Raising a lower bound with T1 and T2 operators, a few at a time: 6 electrons in 5 orbitals of triplet ozone with its O2–O3 bond stretched to 2.20 Å

Triplet ozone (O₃, SMILES O=[O+][O-], with its heavy atoms numbered from the left), with its O2–O3 bond stretched from 1.26 to 2.20 Å. It lies in the xy plane. Bond lengths in Å: O1–O2 1.26. We keep 6 electrons in 5 localized ROHF/cc-pVDZ orbitals of the triplet, and freeze the other 18. Filled in the mean field: 1 = πz(O1–O2), 2 = σ(O2–O3). Half filled: 3 = πz*(O1–O2), 4 = p(O3). Empty: 5 = σ*(O1–O2–O3).

Let a_p and b_p remove an up and a down electron from orbital p, and E_pq = a_p†a_q + b_p†b_q. Then H = Σ h_pq E_pq + ½ Σ (pq|rs) (E_pq E_rs − δ_qr E_ps) is defined by these rounded integrals, with h_pq = h_qp and (pq|rs) = (qp|rs) = (rs|pq). Any others are set to zero. That can drop small repulsion integrals, apart from their mean field, which we add to h. With that and the rounding, this H is only a model of the active space. Energies are in millihartree.
h11 = −2933, h22 = −2676, h33 = −2305, h44 = −2190, h55 = −2551, h13 = 190, h24 = 6, h25 = −306, h45 = 3
(11|11) = 686, (11|22) = 448, (11|33) = 508, (11|44) = 218, (11|55) = 454, (22|22) = 522, (22|33) = 312, (22|44) = 465, (22|55) = 505, (33|33) = 717, (33|44) = 177, (33|55) = 364, (44|44) = 828, (44|55) = 467, (55|55) = 513
(12|12) = 17, (13|13) = 135, (15|15) = 16, (23|23) = 4, (24|24) = 18, (25|25) = 230, (35|35) = 9, (45|45) = 20
(11|13) = −110, (11|24) = −4, (11|25) = 200, (11|45) = −2, (22|13) = −86, (22|25) = 18, (33|13) = 111, (33|25) = 116, (33|45) = −2, (44|13) = −27, (44|24) = 2, (44|25) = −220, (44|45) = 5, (55|13) = −61, (55|24) = −2, (55|25) = 13
(12|15) = 16, (12|23) = −8, (12|35) = −8, (13|24) = 2, (13|25) = −54, (15|23) = −8, (15|35) = −6, (23|35) = 4, (24|25) = −3, (24|45) = −19, (25|45) = −3

E₀ is the lowest energy of this finite-basis H for 6 electrons with total spin 1. ⟨H⟩ is linear in the moments γ_pq = ⟨E_pq⟩ and Γ(pq|rs) = ⟨E_pq E_rs⟩ − δ_qr γ_ps, the spin-free one- and two-electron reduced density matrices (RDMs). As H is real, we can take the state to be real, with γ_pq = γ_qp and Γ(pq|rs) = Γ(rs|pq) = Γ(qp|sr). Minimizing ⟨H⟩ over all values of the moments that meet a chosen set of necessary conditions is a semidefinite program, and gives a lower bound (the variational 2-RDM method, or bootstrap).

Our operators are the excitations E_pq, the triplet excitations M_pq = √6 b_p†a_q, the singlet pairs S_pq = b_q a_p + b_p a_q, the triplet pairs T_pq = √6 a_q a_p, the hole pairs S† and T†, and c_p = √2 a_p and c†. The square roots only clear fractions. Averaging a state over all directions of its spin leaves γ and Γ unchanged, so we always do so, for trial states too. Then γ and Γ determine the averages of our operators' products, through ⟨a_p†a_q⟩ = γ_pq/2, ⟨a_p†b_r†b_s a_q⟩ = [2Γ(pq|rs) + Γ(ps|rq)]/6 and ⟨a_p†a_r†a_s a_q⟩ = [Γ(pq|rs) − Γ(ps|rq)]/6, and the same with a and b exchanged.

The N-representability conditions that we impose are:
- Sum rules, two for the number of electrons and one for the total spin: Σ γ_pp = 6, Σ_r Γ(pq|rr) = 5γ_pq and Σ Γ(pq|qp) = −10.
- The square O†O has ⟨O†O⟩ ≥ 0 for every real combination O of the operators in a chosen basis, so that their moment matrix ⟨A†B⟩ is positive semidefinite. It has a block for each type of operator, and the constant 1 counts as type E. Complete blocks give the P (S, T), Q (S†, T†) and G (E, M) conditions.

For a cubic operator O, the three-body terms cancel in the anticommutator {O†, O} = O†O + OO†, which we take as its square. So ⟨{O†, O}⟩ ≥ 0 is one more condition on the same moments (Erdahl). Cubic operators in the basis get blocks of their own, with entries ⟨{A†, B}⟩. The blocks Ec and Ma hold the products E_pq c_r (spin 1/2) and M_pq a_r (spin 3/2), and if complete they give the T2 condition. Sc and Ta hold S_pq c_r (spin 1/2) and T_pq a_r (spin 3/2), and give T1. Not all are independent, as S_pq c_r + S_qr c_p + S_rp c_q = 0.

This H is small enough to diagonalize, so we do that first. To make a trial state, we take the main kets of the exact lowest state, and optimize and round their amplitudes. This trial state, which we don't normalize, gives an upper bound. In its kets, pq creates the singlet pair a_p†b_q† + a_q†b_p†, pp creates a_p†b_p†, and a lone p creates a_p†.
ψ = 50|11 22 3 4⟩ − 24|11 55 3 4⟩ + 16|11 24 3 5⟩ + 11|11 25 3 4⟩ + 6|11 35 2 4⟩ − |12 33 4 5⟩ − |25 33 1 4⟩ − |33 55 1 4⟩
Its energy is U ≈ −9843.310. The orbitals hold 2.00, 1.56, 1.00, 1.00 and 0.44 electrons. By the gap we mean U minus the lower bound, and by a gain or loss a rise or fall of the lower bound. We also use E₀ to judge our progress and decide when to stop.

We start with every linear and quadratic operator in the basis. The bound is then −9860.79.

At each step we look for single operators or small groups that would rule out the current minimizer, and shortlist them, mainly by cheap estimates that use ψ. We try each candidate by solving again, and keep the one that raises the bound most per operator. Those that we show or work through are picked afterwards: the winner, and a sample that favours large gains and violations. Choices are made before rounding, and ties or very near ties are broken arbitrarily. Gains, losses and computed bounds follow from the rounded gaps, so a very small gain or loss shows as zero. Moments, matrix entries, weights and other diagnostics are each rounded from unrounded values, so they can disagree in the last digits, or show as zero when small. Numbers are computed in floating point unless they are called proved. Proved bounds are rounded outwards, and the windows between them come from the printed numbers. By the minimizer we mean the optimal moments, taken near their analytic centre if they aren't unique.

The dual solution is a certificate: it writes ⟨H⟩ as the bound plus nonnegative terms, such as weighted squares. A term's slack is its value in ψ, so the slacks add up to the gap and show where the bound, or ψ, falls short. In a tight certificate, an operator's square can therefore have a large weight only if the operator nearly annihilates ψ. A certificate's split into squares isn't unique, so squares that we quote in different places can come from different splits. If a square averages to −v at the minimizer, forcing it up to zero should raise the bound by about kv²/2, where k is its stiffness. A new operator often gains more than that, since it allows other squares too. One extra solve gives the stiffness of every square: 1/k = gᵀ(∇²Φ)⁻¹g, where g is the gradient of that average with respect to the independent moments, and Φ = −μ Σ log det is the interior-point solver's barrier, summed over the blocks and scalar inequalities, at the central path's point with μ = gap/200.

Step 1. The gap is 17.48. We try 23 candidates, and show 7.
Slack in each block or other part of the certificate, leaving out any that rounds to zero: E 6.3, M 2.2, S 2.1, S† 3.5, T† 3.4.
Terms with most slack, taking at most one from each block: the square of E13 − 0.87 E11 − 0.67 E25 + 2.62 + … with weight 69 has 4.0; the square of T25† + … with weight 13 has 2.7.
(a) The minimizer has Γ(11|33) = 1.53 (2.00 in ψ). For A = S33c1,
⟨{A†, A}⟩ = 8 − 4γ11 − 8γ33 + 4Γ(11|33) + 4Γ(33|33) = −0.15
So O = A has ⟨{O†, O}⟩ = −0.15, against 0.008 in ψ.
Adding S33c1 would give the enlarged matrix the lowest eigenvalue −0.15, whose eigenvector's square has stiffness 220, which suggests a gain of 2.5. It gains 2.16.
(b) The minimizer has Γ(22|55) = 0.56 (0.10 in ψ) and Γ(22|22) = 1.59 (1.46 in ψ). For A = M22a5 and B = M42a4,
⟨{A†, A}⟩ = 3γ22 − 3Γ(22|22) − Γ(22|55) − 2Γ(25|52) = 0.13
⟨{A†, B}⟩ = −2Γ(24|45) − Γ(25|44) = −1.06, ⟨{B†, B}⟩ = 3γ44 − Γ(22|44) − 2Γ(24|42) − 3Γ(44|44) = 2.70
So O = A + 0.4B has ⟨{O†, O}⟩ = −0.29, against 0.13 in ψ.
Adding M22a5 and M42a4 would give eigenvalue −0.25 and stiffness 21, so we expect 0.66. They gain 0.87, though neither helps alone.
Gains from other candidates: E35c2 → 0.24; M22a4 and M52a4 → 0.69; S23c5 and S25c3 → 1.13; S35c2 → 0.99; S44c3 → 0.00.
We keep S33c1, which takes three electrons from πz(O1–O2) and πz*(O1–O2).

Step 2. The gap is 15.32. We try 37 candidates, and show 9.
(a) The minimizer has Γ(35|53) = −0.49 (−0.27 in ψ; coefficient 9 in ⟨H⟩) and γ55 = 0.63 (0.44 in ψ). For A = S35c2,
⟨{A†, A}⟩ = 4 − 2γ22 − 2γ33 − 2γ55 + Γ(22|33) + Γ(22|55) + 2Γ(33|55) + 2Γ(35|53) = −0.32
So O = A has ⟨{O†, O}⟩ = −0.32, against 0.002 in ψ.
Adding S35c2 would give eigenvalue −0.33 and stiffness 80, so we expect 4.4. It gains 1.64.
(b) The minimizer has γ55 = 0.63 (0.44 in ψ) and Γ(35|53) = −0.49 (−0.27 in ψ; coefficient 9 in ⟨H⟩). For A = S35c2 and B = S23c5,
⟨{A†, A}⟩ = 4 − 2γ22 − 2γ33 − 2γ55 + Γ(22|33) + Γ(22|55) + 2Γ(33|55) + 2Γ(35|53) = −0.32
⟨{A†, B}⟩ = −2 + γ22 + γ33 + γ55 − Γ(22|33) − Γ(23|32) + Γ(25|52) − Γ(33|55) − Γ(35|53) = 0.29, ⟨{B†, B}⟩ = 4 − 2γ22 − 2γ33 − 2γ55 + 2Γ(22|33) + Γ(22|55) + 2Γ(23|32) + Γ(33|55) = −0.09
So O = A − 0.7B has ⟨{O†, O}⟩ = −0.77, against 0.003 in ψ.
Adding S23c5 and S35c2 would give eigenvalue −0.52 and stiffness 20, so we expect 2.7. They gain 1.78, and separately they gain 0.64 and 1.64.
(c) The minimizer has Γ(44|55) = 0.67 (0.44 in ψ). For A = E54c4,
⟨{A†, A}⟩ = γ55 + Γ(44|44) − Γ(44|55) = −0.039
So O = A has ⟨{O†, O}⟩ = −0.039, against 0 in ψ.
Adding E54c4 would give eigenvalue −0.039 and stiffness 390, so we expect 0.30. It gains 0.28.
Gains from other candidates: M22a5, M42a4 and M52a5 → 1.44; S12c5 → 0.26; S23c5 → 0.64; S23c5 and S25c3 → 1.78; S25c1 → 0.52; S33c5 and S35c1 → 0.62.
We keep S35c2, which takes three electrons from σ(O2–O3), πz*(O1–O2) and σ*(O1–O2–O3).

Step 3. The gap is 13.68. We try 32 candidates, and show 7.
Gains from some candidates: E54c4 → 0.19; M22a5, M32a3, M42a4 and M52a5 → 1.32; S13c2, S13c5, S33c2 and S33c5 → 1.89; S15c2 → 0.02; S23c5 → 0.14; S34c2 and S35c4 → 0.25; S44c2 → 0.23.
A larger group can help where its members can't. So when progress is slow, we may also add many of a block's operators at once, and repeatedly drop those that the certificate needs least. Of the groups along the way that are small enough for one step (never over 14) and keep over 15% of the gain that the pruning starts with, we take the one that gains most per operator. Blocks that are hardly violated or lack fewer than four operators are left out. A dash means that the operators added gain too little to be worth pruning, or that pruning left no such group. In block Ec the pruning starts from only 64 of the missing operators.
block | lowest eigenvalue if complete | missing operators | gain from all | group left by pruning | its gain | per operator
Ec | −0.26 | 125 | 8.76 | E11c1, E13c1, E22c1, E22c3, E23c2, E33c1, E33c3, E42c2, E44c3, E45c2, E52c1, E55c3 | 1.59 | 0.13
Ma | −0.35 | 50 | 2.40 | M22a5, M32a3, M42a4, M52a5 | 1.32 | 0.33
Sc | −0.53 | 48 | 6.34 | S13c5, S33c2, S33c5, S44c2 | 1.58 | 0.40
We keep S13c2, S13c5, S33c2 and S33c5.

Step 4. The gap is 11.79. We try 44 candidates, and show 9.
Slack by part: E 3.0, M 1.8, S 0.2, S† 2.9, T† 1.8, Sc 2.1.
Terms with most slack: the square of S33c5 + 0.78 S33c2 + 0.72 S13c5 − 0.16 S13c2 with weight 11 has 1.9; the square of T13† + 0.95 T25† + … with weight 10 has 1.8; the square of E11 + 0.7 E33 + 0.67 E25 − 3.84 + … with weight 325 has 1.4.
(a) The minimizer has γ55 = 0.63 (0.44 in ψ) and γ13 = 0.14 (−0.01 in ψ; coefficient 380 in ⟨H⟩). For A = S33c5, B = S33c2, C = S13c5 and D = S12c3,
⟨{A†, A}⟩ = 8 − 8γ33 − 4γ55 + 4Γ(33|33) + 4Γ(33|55) = 0.525
⟨{A†, B}⟩ = −4γ25 + 4Γ(25|33) = −0.2010, ⟨{B†, B}⟩ = 8 − 4γ22 − 8γ33 + 4Γ(22|33) + 4Γ(33|33) = 0.272
⟨{A†, C}⟩ = −4γ13 + 4Γ(13|33) + 2Γ(13|55) = −0.435, ⟨{B†, C}⟩ = 2Γ(13|52) = −0.037, ⟨{C†, C}⟩ = 4 − 2γ11 − 2γ33 − 2γ55 + 2Γ(11|33) + Γ(11|55) + 2Γ(13|31) + Γ(33|55) = 0.637
⟨{A†, D}⟩ = −2Γ(13|25) − 2Γ(15|23) = −0.263, ⟨{B†, D}⟩ = 2γ13 − 2Γ(12|23) − 2Γ(13|22) − 2Γ(13|33) = 0.072, ⟨{C†, D}⟩ = γ25 − Γ(11|25) − Γ(12|51) + Γ(23|35) = −0.100, ⟨{D†, D}⟩ = 4 − 2γ11 − 2γ22 − 2γ33 + 2Γ(11|22) + Γ(11|33) + 2Γ(12|21) + Γ(22|33) = 1.32
So O = A + 0.8B + 0.7C + 0.2D has ⟨{O†, O}⟩ = −0.018, against 0.17 in ψ.
Adding S12c3 would give eigenvalue −0.011 and stiffness 2200, so we expect 0.13. It gains 0.21.
(b) The minimizer has Γ(22|55) = 0.53 (0.10 in ψ) and Γ(22|22) = 1.60 (1.46 in ψ). For A = M22a5, B = M42a4 and C = M52a5,
⟨{A†, A}⟩ = 3γ22 − 3Γ(22|22) − Γ(22|55) − 2Γ(25|52) = 0.11
⟨{A†, B}⟩ = −2Γ(24|45) − Γ(25|44) = −0.97, ⟨{B†, B}⟩ = 3γ44 − Γ(22|44) − 2Γ(24|42) − 3Γ(44|44) = 2.71
⟨{A†, C}⟩ = 3γ25 − 3Γ(22|25) − 3Γ(25|55) = −0.27, ⟨{B†, C}⟩ = −Γ(44|55) − 2Γ(45|54) = 0.03, ⟨{C†, C}⟩ = 3γ55 − Γ(22|55) − 2Γ(25|52) − 3Γ(55|55) = 0.68
So O = A + 0.3B + 0.3C has ⟨{O†, O}⟩ = −0.32, against 0.12 in ψ.
Adding M22a5, M42a4 and M52a5 would give eigenvalue −0.27 and stiffness 25, so we expect 0.91. They gain 0.98, though none of them helps alone.
Gains from other candidates: E22c3 and E23c2 → 0.22; S15c2 → 0.08; S23c1 → 0.21; S23c5 → 0.18; S25c3 → 0.18; S34c2 and S35c4 → 0.32; S44c2 → 0.52.
We keep S44c2, which takes three electrons from σ(O2–O3) and p(O3). The new certificate has S44c2 in the square of S44c2 − 0.35 S33c5 − 0.29 S33c2 − 0.25 S13c5 + …, with weight 4.3.

Step 5. The gap is 11.27. We try 49 candidates, and show 10.
(a) The minimizer has Γ(25|44) = 0.10 (0.00 in ψ; coefficient −440 in ⟨H⟩) and γ22 = 1.63 (1.56 in ψ). For A = S44c2 and B = S44c5,
⟨{A†, A}⟩ = 8 − 4γ22 − 8γ44 + 4Γ(22|44) + 4Γ(44|44) = 0
⟨{A†, B}⟩ = −4γ25 + 4Γ(25|44) = 0.036, ⟨{B†, B}⟩ = 8 − 8γ44 − 4γ55 + 4Γ(44|44) + 4Γ(44|55) = 0.05
So O = A − 0.5B has ⟨{O†, O}⟩ = −0.024, against 0 in ψ.
Adding S44c5 would give eigenvalue −0.019 and stiffness 1200, so we expect 0.22. It gains 0.43.
(b) The minimizer has Γ(22|55) = 0.48 (0.10 in ψ) and Γ(22|22) = 1.57 (1.46 in ψ). For A = M22a5, B = M42a4 and C = M52a5,
⟨{A†, A}⟩ = 3γ22 − 3Γ(22|22) − Γ(22|55) − 2Γ(25|52) = 0.17
⟨{A†, B}⟩ = −2Γ(24|45) − Γ(25|44) = −0.92, ⟨{B†, B}⟩ = 3γ44 − Γ(22|44) − 2Γ(24|42) − 3Γ(44|44) = 2.81
⟨{A†, C}⟩ = 3γ25 − 3Γ(22|25) − 3Γ(25|55) = −0.25, ⟨{B†, C}⟩ = −Γ(44|55) − 2Γ(45|54) = 0.04, ⟨{C†, C}⟩ = 3γ55 − Γ(22|55) − 2Γ(25|52) − 3Γ(55|55) = 0.52
So O = A + 0.3B + 0.3C has ⟨{O†, O}⟩ = −0.23, against 0.12 in ψ.
Adding M22a5, M42a4 and M52a5 would give eigenvalue −0.19 and stiffness 28, so we expect 0.51. They gain 0.69, though none of them helps alone.
(c) The minimizer has γ55 = 0.62 (0.44 in ψ) and Γ(33|44) = 0.87 (1.00 in ψ). For A = S34c5 and B = S23c4,
⟨{A†, A}⟩ = 4 − 2γ33 − 2γ44 − 2γ55 + 2Γ(33|44) + Γ(33|55) + 2Γ(34|43) + Γ(44|55) = 0.13
⟨{A†, B}⟩ = γ25 − Γ(23|35) + Γ(24|45) − Γ(25|33) = 0.62, ⟨{B†, B}⟩ = 4 − 2γ22 − 2γ33 − 2γ44 + 2Γ(22|33) + Γ(22|44) + 2Γ(23|32) + Γ(33|44) = 0.67
So O = A − 0.7B has ⟨{O†, O}⟩ = −0.41, against 0.061 in ψ.
Adding S23c4 and S34c5 would give eigenvalue −0.28 and stiffness 11, so we expect 0.43. They gain 0.29, and separately they gain 0.00 and 0.00.
Gains from other candidates: E43c2 and E45c3 → 0.15; S11c3 → 0.05; S23c1 → 0.21; S23c5 → 0.09; S25c3 → 0.09; S34c2 and S35c4 → 0.24; S55c2 → 0.37.
We keep S44c5, which takes three electrons from p(O3) and σ*(O1–O2–O3). The new certificate has S44c5 in the square of S44c2 − 0.8 S44c5 − 0.16 S33c5 − 0.14 S33c2 + …, with weight 21, and its cross terms with S44c5 supply −134 of the coefficient −440 of Γ(25|44) in ⟨H⟩.

Step 6. The gap is 10.84. We try 48 candidates.
As a check, we then solve for each operator not yet in block Sc, with these gains: S11c2 → 0.05; S11c3 → 0.04; S11c4 → 0.00; S11c5 → 0.03; S12c3 → 0.23; S12c4 → 0.00; S12c5 → 0.03; S13c4 → 0.00; S14c2 → 0.00; S14c3 → 0.00; S14c5 → 0.00; S15c2 → 0.04; S15c3 → 0.06; S15c4 → 0.00; S22c1 → 0.04; S22c3 → 0.02; S22c4 → 0.01; S22c5 → 0.05; S23c1 → 0.23; S23c4 → 0.00; S23c5 → 0.05; S24c1 → 0.00; S24c3 → 0.00; S24c5 → 0.00; S25c1 → 0.00; S25c3 → 0.05; S25c4 → 0.00; S33c4 → 0.00; S34c1 → 0.00; S34c2 → 0.00; S34c5 → 0.00; S35c1 → 0.06; S35c4 → 0.00; S44c1 → 0.00; S44c3 → 0.00; S45c1 → 0.00; S45c2 → 0.00; S45c3 → 0.00; S55c1 → 0.11; S55c2 → 0.36; S55c3 → 0.02; S55c4 → 0.02.
The best of these is also the best of our candidates. We keep S55c2, which takes three electrons from σ(O2–O3) and σ*(O1–O2–O3).

Step 7. The gap is 10.48. We try 49 candidates, and show 8.
The minimizer has Γ(22|55) = 0.39 (0.10 in ψ) and Γ(22|22) = 1.56 (1.46 in ψ). For A = M22a5, B = M42a4, C = M52a5 and D = M32a3,
⟨{A†, A}⟩ = 3γ22 − 3Γ(22|22) − Γ(22|55) − 2Γ(25|52) = 0.18
⟨{A†, B}⟩ = −2Γ(24|45) − Γ(25|44) = −0.92, ⟨{B†, B}⟩ = 3γ44 − Γ(22|44) − 2Γ(24|42) − 3Γ(44|44) = 2.83
⟨{A†, C}⟩ = 3γ25 − 3Γ(22|25) − 3Γ(25|55) = −0.22, ⟨{B†, C}⟩ = −Γ(44|55) − 2Γ(45|54) = 0.00, ⟨{C†, C}⟩ = 3γ55 − Γ(22|55) − 2Γ(25|52) − 3Γ(55|55) = 0.49
⟨{A†, D}⟩ = −2Γ(23|35) − Γ(25|33) = 0.37, ⟨{B†, D}⟩ = −Γ(33|44) − 2Γ(34|43) = 0.87, ⟨{C†, D}⟩ = −Γ(33|55) − 2Γ(35|53) = 0.09, ⟨{D†, D}⟩ = 3γ33 − Γ(22|33) − 2Γ(23|32) − 3Γ(33|33) = 2.76
So O = A + 0.4B + 0.3C − 0.2D has ⟨{O†, O}⟩ = −0.38, against 0.11 in ψ.
Adding M22a5, M32a3, M42a4 and M52a5 would give eigenvalue −0.31 and stiffness 24, so we expect 1.2. They gain 1.33.
Other candidates:
add | lowest eigenvector of the enlarged matrix | eigenvalue −v | eigenvector's square in ψ | k | kv²/2 | gain
E43c2, E45c3 | 0.9 E43c2 + 0.4 E45c3 | −0.26 | 0.078 | 8.9 | 0.30 | 0.18
S12c3 | 0.7 S33c5 + 0.6 S33c2 + 0.5 S13c5 + 0.1 S12c3 + … | −0.011 | 0.074 | 2300 | 0.14 | 0.20
S22c3 | S35c2 − 0.1 S33c1 − 0.09 S22c3 | −0.026 | 0.026 | 82 | 0.03 | 0.07
S23c1 | 0.7 S33c5 + 0.6 S33c2 + 0.5 S13c5 − 0.1 S23c1 + … | −0.011 | 0.072 | 2500 | 0.15 | 0.20
S23c4, S34c5 | 0.8 S34c5 − 0.5 S23c4 − 0.05 S33c1 | −0.31 | 0.031 | 10 | 0.48 | 0.33
S23c5 | 0.9 S23c5 − 0.5 S35c2 + … | −0.13 | 0.002 | 6.7 | 0.06 | 0.06
S34c2, S35c4 | 0.9 S34c2 − 0.5 S35c4 + … | −0.32 | 0.026 | 9.2 | 0.47 | 0.28
We keep M22a5, M32a3, M42a4 and M52a5.

Step 8. The gap is 9.15. We try 51 candidates, and show 12.
(a) The minimizer has Γ(22|55) = 0.49 (0.10 in ψ) and Γ(22|25) = 0.10 (0.00 in ψ; coefficient 36 in ⟨H⟩). For A = M22a5, B = M52a5, C = M42a4 and D = M33a5,
⟨{A†, A}⟩ = 3γ22 − 3Γ(22|22) − Γ(22|55) − 2Γ(25|52) = 0.276
⟨{A†, B}⟩ = 3γ25 − 3Γ(22|25) − 3Γ(25|55) = −0.289, ⟨{B†, B}⟩ = 3γ55 − Γ(22|55) − 2Γ(25|52) − 3Γ(55|55) = 0.633
⟨{A†, C}⟩ = −2Γ(24|45) − Γ(25|44) = −0.676, ⟨{B†, C}⟩ = −Γ(44|55) − 2Γ(45|54) = 0.227, ⟨{C†, C}⟩ = 3γ44 − Γ(22|44) − 2Γ(24|42) − 3Γ(44|44) = 3.04
⟨{A†, D}⟩ = −Γ(22|33) − 2Γ(23|32) = 0.266, ⟨{B†, D}⟩ = −2Γ(23|35) − Γ(25|33) = 0.23, ⟨{C†, D}⟩ = 0, ⟨{D†, D}⟩ = 3γ33 − 3Γ(33|33) − Γ(33|55) − 2Γ(35|53) = 2.63
So O = A + 0.4B + 0.2C − 0.14D has ⟨{O†, O}⟩ = −0.015, against 0.22 in ψ.
Adding M33a5 would give eigenvalue −0.046 and stiffness 210, so we expect 0.22. It gains 0.25.
(b) The minimizer has Γ(45|54) = −0.439 (−0.14 in ψ; coefficient 20 in ⟨H⟩), γ44 = 1.009, Γ(22|22) = 1.53, Γ(22|25) = 0.10, Γ(22|44) = 1.63, Γ(22|55) = 0.49 and Γ(24|45) = 0.28. For O = E45c2 − 0.4 E42c2,
⟨{O†, O}⟩ = [2γ44 − Γ(22|44) + Γ(22|55) + 2Γ(45|54)] + 0.16[γ44 + Γ(22|22) − Γ(22|44)] − 0.8[Γ(22|25) + Γ(24|45)] = 0.000 + 0.145 − 0.304 = −0.159, against 0.039 in ψ.
Adding E42c2 and E45c2 would give eigenvalue −0.14 and stiffness 94, so we expect 0.92. They gain 0.78, though neither helps alone.
(c) The minimizer has Γ(45|54) = −0.44 (−0.14 in ψ; coefficient 20 in ⟨H⟩) and γ55 = 0.63 (0.44 in ψ). For A = S45c2 and B = S22c4,
⟨{A†, A}⟩ = 4 − 2γ22 − 2γ44 − 2γ55 + Γ(22|44) + Γ(22|55) + 2Γ(44|55) + 2Γ(45|54) = 0.04
⟨{A†, B}⟩ = 2γ25 − 2Γ(22|25) − 2Γ(24|45) − 2Γ(25|44) = −0.80, ⟨{B†, B}⟩ = 8 − 8γ22 − 4γ44 + 4Γ(22|22) + 4Γ(22|44) = 3.66
So O = A + 0.2B has ⟨{O†, O}⟩ = −0.13, against 0.039 in ψ.
Adding S22c4 and S45c2 would give eigenvalue −0.14 and stiffness 55, so we expect 0.54. They gain 0.73, and separately they gain 0.01 and 0.01.
Gains from other candidates: E42c2, E42c5 and E45c2 → 0.79; M24a5 → 0.05; S14c3 → 0.01; S15c2 → 0.08; S22c1 → 0.02; S23c5 → 0.14; S24c3 → 0.01; S25c3 → 0.14; S45c1 → 0.00.
We keep E42c2 and E45c2. To see why E45c2 and E42c2 go together, note that E45c2|11 24 3 5⟩ = E42c2|11 22 3 4⟩ and E45c2|11 25 3 4⟩ = E42c2|11 22 3 4⟩. In ψ, |11 24 3 5⟩, |11 25 3 4⟩ and |11 22 3 4⟩ have amplitudes 16, 11 and 50, so they cancel in E45c2 − 0.54 E42c2. Its square averages to 0.030 in ψ, against 0.26 for E45c2 alone. The new certificate has E42c2 in the square of E45c2 − 0.52 E42c2, with weight 7.3, and its cross terms with E42c2 supply −7.6 of the coefficient −38 of Γ(24|45) in ⟨H⟩.

Step 9. The gap is 8.37. We try 51 candidates, and show 14.
Terms with most slack: the square of S33c5 + 0.91 S33c2 + 0.72 S13c5 − 0.14 S13c2 + … with weight 11 has 1.8; the square of E11 + 0.77 E25 + 0.69 E33 − 3.71 + … with weight 247 has 1.3.
(a) The minimizer has γ55 = 0.71 (0.44 in ψ) and Γ(13|55) = 0.18 (−0.01 in ψ; coefficient −122 in ⟨H⟩). For A = S35c2 and B = S15c2,
⟨{A†, A}⟩ = 4 − 2γ22 − 2γ33 − 2γ55 + Γ(22|33) + Γ(22|55) + 2Γ(33|55) + 2Γ(35|53) = 0
⟨{A†, B}⟩ = −2γ13 + Γ(13|22) + 2Γ(13|55) + 2Γ(15|53) = 0.23, ⟨{B†, B}⟩ = 4 − 2γ11 − 2γ22 − 2γ55 + Γ(11|22) + 2Γ(11|55) + 2Γ(15|51) + Γ(22|55) = 0.50
So O = A − 0.4B has ⟨{O†, O}⟩ = −0.10, against 0.018 in ψ.
Adding S15c2 would give eigenvalue −0.092 and stiffness 39, so we expect 0.17. It gains 0.21.
(b) The minimizer has γ55 = 0.71 (0.44 in ψ) and γ13 = 0.19 (−0.01 in ψ; coefficient 380 in ⟨H⟩). For A = S13c5, B = S15c3, C = S33c2 and D = S33c5,
⟨{A†, A}⟩ = 4 − 2γ11 − 2γ33 − 2γ55 + 2Γ(11|33) + Γ(11|55) + 2Γ(13|31) + Γ(33|55) = 0.752
⟨{A†, B}⟩ = −2 + γ11 + γ33 + γ55 − Γ(11|33) − Γ(11|55) − Γ(13|31) − Γ(15|51) + Γ(35|53) = −0.422, ⟨{B†, B}⟩ = 4 − 2γ11 − 2γ33 − 2γ55 + Γ(11|33) + 2Γ(11|55) + 2Γ(15|51) + Γ(33|55) = 0.310
⟨{A†, C}⟩ = 2Γ(13|52) = 0.014, ⟨{B†, C}⟩ = −2Γ(12|53) − 2Γ(13|52) = −0.017, ⟨{C†, C}⟩ = 8 − 4γ22 − 8γ33 + 4Γ(22|33) + 4Γ(33|33) = 0.303
⟨{A†, D}⟩ = −4γ13 + 4Γ(13|33) + 2Γ(13|55) = −0.552, ⟨{B†, D}⟩ = 2γ13 − 2Γ(13|33) − 2Γ(13|55) − 2Γ(15|53) = 0.215, ⟨{C†, D}⟩ = −4γ25 + 4Γ(25|33) = −0.303, ⟨{D†, D}⟩ = 8 − 8γ33 − 4γ55 + 4Γ(33|33) + 4Γ(33|55) = 0.718
So O = A + 0.8B + 0.8C + 0.8D has ⟨{O†, O}⟩ = −0.067, against 0.21 in ψ.
Adding S15c3 would give eigenvalue −0.027 and stiffness 350, so we expect 0.13. It gains 0.34.
(c) The minimizer has γ55 = 0.71 (0.44 in ψ) and Γ(22|33) = 1.27 (1.56 in ψ). For A = S35c2 and B = S34c2,
⟨{A†, A}⟩ = 4 − 2γ22 − 2γ33 − 2γ55 + Γ(22|33) + Γ(22|55) + 2Γ(33|55) + 2Γ(35|53) = 0
⟨{A†, B}⟩ = −2γ45 + Γ(22|45) + 2Γ(33|45) + 2Γ(34|53) = −0.37, ⟨{B†, B}⟩ = 4 − 2γ22 − 2γ33 − 2γ44 + Γ(22|33) + Γ(22|44) + 2Γ(33|44) + 2Γ(34|43) = 0.68
So O = A + 0.4B has ⟨{O†, O}⟩ = −0.19, against 0.048 in ψ.
Adding S34c2 would give eigenvalue −0.17 and stiffness 3.1, so we expect 0.04. It gains 0.02. The new minimizer satisfies this square mainly by moving Γ(34|53) from −0.12 to 0.07.
Gains from other candidates: E22c2 → 0.06; E45c5 → 0.08; M24a5 and M33a5 → 0.35; M33a5 → 0.23; S12c3 → 0.13; S22c1 → 0.03; S22c4 → 0.03; S23c5 → 0.23; S23c5 and S34c2 → 0.23; S25c3 → 0.23; S35c1 → 0.34.
We keep S15c3, which takes three electrons from πz(O1–O2), πz*(O1–O2) and σ*(O1–O2–O3). The new certificate has S15c3 in the square of S33c5 + 0.91 S33c2 + 0.83 S13c5 + 0.27 S15c3 + …, with weight 12, and its cross terms with S15c3 supply 5.4 of the coefficient 9 of Γ(35|53) in ⟨H⟩.

Step 10. The gap is 8.03. We try 52 candidates, and show 8.
Slack by part: E 1.8, M 0.5, S† 2.5, T† 0.1, Ec 0.2, Ma 1.0, Sc 1.9.
add | eigenvector | −v | in ψ | k | kv²/2 | gain
E42c4 | 0.9 E45c2 − 0.4 E42c2 − 0.06 E42c4 | −0.0069 | 0.031 | 1400 | 0.03 | 0.05
E42c5, E45c5 | 0.8 E45c2 − 0.4 E42c5 + 0.3 E45c5 − 0.3 E42c2 | −0.042 | 0.0002 | 150 | 0.13 | 0.23
M33a5 | 0.9 M22a5 + 0.4 M52a5 + 0.2 M42a4 − 0.1 M33a5 + … | −0.043 | 0.14 | 430 | 0.40 | 0.31
M33a5, M44a5, M52a4 | 0.8 M22a5 + 0.5 M52a5 + 0.2 M42a4 + 0.2 M52a4 + … | −0.12 | 0.20 | 43 | 0.31 | 0.52
M33a5, M52a4 | 0.8 M22a5 + 0.4 M52a5 + 0.2 M42a4 + 0.2 M52a4 + … | −0.11 | 0.22 | 45 | 0.27 | 0.45
S23c5, S34c2 | 0.7 S23c5 − 0.6 S35c2 − 0.4 S34c2 − 0.03 S33c1 | −0.32 | 0.050 | 1.9 | 0.10 | 0.20
S34c1 | 0.6 S13c5 + 0.5 S15c3 + 0.4 S33c5 − 0.3 S34c1 + … | −0.047 | 0.12 | 9.3 | 0.01 | 0.01
S34c2 | 0.9 S35c2 + 0.4 S34c2 − 0.06 S33c1 | −0.16 | 0.058 | 2.2 | 0.03 | 0.01
We keep M33a5, which takes two electrons from πz*(O1–O2) and σ*(O1–O2–O3) and puts one into πz*(O1–O2).

Step 11. The gap is 7.72. We try 51 candidates, and show 6.
Gains from some candidates: M52a4 → 0.14; S12c3 → 0.25; S22c5 and S45c2 → 0.18; S23c1 → 0.25; S34c2 and S35c4 → 0.02; S55c4 → 0.02.
We again add many operators at once and prune them. In block Ec the pruning starts from only 64 of the missing operators.
block | lowest eigenvalue if complete | missing operators | gain from all | group left by pruning | its gain | per operator
Ec | −0.20 | 123 | 3.29 | E11c3, E13c1, E13c3, E22c1, E23c2, E23c5, E25c3, E33c1, E42c5, E44c1, E45c5, E51c2, E55c1, E55c3 | 0.74 | 0.053
Ma | −0.13 | 45 | 0.50 | – | – | –
Sc | −0.47 | 40 | 1.27 | S23c1, S23c5 | 0.41 | 0.21
We keep S12c3, which takes three electrons from πz(O1–O2), σ(O2–O3) and πz*(O1–O2).

Step 12. The gap is 7.47. We try 69 candidates, and show 9.
add | eigenvector | −v | in ψ | k | kv²/2 | gain
E42c5, E45c5 | 0.8 E45c2 − 0.4 E42c5 + 0.3 E45c5 − 0.3 E42c2 | −0.034 | 0.0003 | 210 | 0.12 | 0.19
E44c2, E55c2 | 0.9 E45c2 − 0.4 E42c2 + 0.2 E44c2 − 0.2 E55c2 | −0.038 | 0.069 | 97 | 0.07 | 0.14
M24a5 | 0.9 M22a5 + 0.4 M52a5 + 0.2 M42a4 − 0.1 M24a5 + … | −0.045 | 0.18 | 92 | 0.09 | 0.13
M52a4 | 0.9 M22a5 + 0.4 M52a5 + 0.2 M42a4 + 0.2 M52a4 + … | −0.060 | 0.21 | 52 | 0.09 | 0.14
S15c2 | 0.9 S35c2 − 0.3 S15c2 + 0.3 S33c1 | −0.019 | 0.014 | 37 | 0.01 | 0.02
S15c2, S23c5, S34c2 | 0.7 S23c5 − 0.6 S35c2 − 0.3 S34c2 + 0.2 S15c2 + … | −0.27 | 0.036 | 2.6 | 0.09 | 0.23
S23c5 | 0.9 S23c5 − 0.4 S35c2 − 0.2 S33c1 | −0.12 | 0.002 | 8.2 | 0.06 | 0.16
S25c3 | 0.7 S35c2 + 0.6 S25c3 + 0.3 S33c1 | −0.052 | 0.0018 | 64 | 0.09 | 0.16
S45c2 | 0.7 S44c2 + 0.6 S45c2 + 0.3 S44c5 − 0.3 S55c2 + … | −0.12 | 0.10 | 8.3 | 0.06 | 0.12
We keep S23c5, which takes three electrons from σ(O2–O3), πz*(O1–O2) and σ*(O1–O2–O3).

Step 13. The gap is 7.31. We try 69 candidates, and show 10.
add | eigenvector | −v | in ψ | k | kv²/2 | gain
E22c2, E55c2 | 0.9 E45c2 − 0.4 E42c2 + 0.1 E22c2 − 0.09 E55c2 | −0.024 | 0.052 | 230 | 0.07 | 0.12
E42c5, E45c5 | 0.8 E45c2 − 0.4 E42c5 + 0.4 E45c5 − 0.3 E42c2 | −0.039 | 0.0006 | 200 | 0.15 | 0.22
E45c4 | 0.9 E45c2 − 0.5 E42c2 − 0.05 E45c4 | −0.0040 | 0.028 | 2100 | 0.02 | 0.04
M12a3 | 0.9 M22a5 + 0.4 M52a5 + 0.2 M42a4 + 0.06 M12a3 + … | −0.0030 | 0.12 | 1400 | 0.01 | 0.02
M24a5 | 0.9 M22a5 + 0.4 M52a5 + 0.2 M42a4 − 0.1 M24a5 + … | −0.034 | 0.16 | 120 | 0.07 | 0.13
M52a4 | 0.9 M22a5 + 0.4 M52a5 + 0.2 M42a4 + 0.1 M52a4 + … | −0.046 | 0.18 | 70 | 0.07 | 0.12
S11c2 | 0.6 S33c5 + 0.6 S33c2 + 0.5 S13c5 + 0.04 S11c2 + … | −0.0054 | 0.063 | 6200 | 0.09 | 0.14
S22c5, S45c2 | 0.6 S45c2 − 0.6 S55c2 + 0.4 S44c2 − 0.3 S22c5 + … | −0.18 | 0.091 | 7.0 | 0.11 | 0.20
S45c2 | 0.7 S44c2 + 0.6 S45c2 + 0.3 S44c5 − 0.2 S55c2 + … | −0.10 | 0.10 | 8.6 | 0.04 | 0.12
S55c3 | 0.8 S23c5 − 0.5 S35c2 − 0.3 S33c1 − 0.06 S55c3 | −0.0090 | 0.0090 | 26 | <0.01 | 0.02
We keep S11c2, which takes three electrons from πz(O1–O2) and σ(O2–O3).

In tables, O combines the new operators, and perhaps some already in the basis, so that its square has a negative average at the minimizer.

Steps 14 to 16, showing only what we keep:
step | gap | add | O | ⟨{O†, O}⟩ | in ψ | gain
14 | 7.17 | M24a5 | M22a5 + 0.4 M52a5 + 0.24 M42a4 − 0.1 M24a5 − 0.1 M32a3 | −0.030 | 0.17 | 0.15
15 | 7.02 | E42c5, E45c5 | E45c2 − 0.5 E42c5 + 0.5 E45c5 − 0.4 E42c2 | −0.067 | 0.0030 | 0.23
16 | 6.79 | M44a5 | M22a5 + 0.5 M52a5 + 0.22 M42a4 − 0.1 M32a3 − 0.1 M33a5 + 0.1 M44a5 | −0.0093 | 0.12 | 0.10

At steps 7, 12 and 16 we also tried adding many operators at once and pruning them, but got no better small group. With 24 operators added, the bound is −9850.00 and the gap is 6.69. We stop here, after trying two more steps and undoing them, because they gain little per operator. The first one's best candidate, M11a2, would gain only 0.09. Adding many operators at once and pruning them gives no better small group.

To judge what completing one block would gain, we can add up kv²/2 over the negative eigenvectors that it would have at the last minimizer:
block | lowest eigenvalue | Σ kv²/2 | gain
Ec | −0.19 | 1.0 | 2.46
Ma | −0.059 | 0.11 | 0.31
Sc | −0.22 | 0.23 | 0.45
Ta | 0.24 | 0 | 0.00
Completing every cubic block would leave a gap of 3.98.

The sum-of-squares certificate for the conditions that we chose, rounded to rational numbers and verified in exact arithmetic, proves E₀ ≥ −9850.01. These are some of its main squares:
weight | operator | slack
268 | E11 + 0.76 E25 + 0.69 E33 − 3.75 + … | 1.1
36 | S22† + 0.5 S55† + 0.15 S44† + 0.05 S33† + … | 0.1
22 | S44c2 − 0.73 S44c5 + 0.22 S33c5 + 0.21 S33c2 + … | 0.2
12 | S33c5 + 0.93 S33c2 + 0.86 S13c5 − 0.35 S44c5 + … | 2.0
6.8 | E45c2 − 0.43 E42c2 + 0.33 E45c5 − 0.32 E42c5 | 0.01
6.5 | M22a5 + 0.52 M52a5 + 0.21 M42a4 − 0.1 M32a3 + … | 1.0
The sum E11 + E33 counts the electrons in πz(O1–O2) and πz*(O1–O2) together, and that number fluctuates much less than its parts: its variance is 0 in ψ, against 0.0020 for E11 alone.
Note that S22†|11 55 3 4⟩ = S55†|11 22 3 4⟩. These kets have amplitudes −24 and 50 in ψ, so they cancel in S22† + 0.48 S55†. Its square averages to 0.0012 in ψ, against 0.67 for S22† alone.
Note that M22a5|11 24 3 5⟩ = −M42a4|11 22 3 4⟩. These kets have amplitudes 16 and 50 in ψ, so they cancel in M22a5 + 0.32 M42a4. Its square averages to 0.11 in ψ, against 0.40 for M22a5 alone.

With the trial state, we have proved −9850.01 ≤ E₀ ≤ −9843.30, a window of 6.71. Our earlier diagonalization gave E₀ ≈ −9843.63, so the lower bound is off by 6.38 and the upper by 0.33.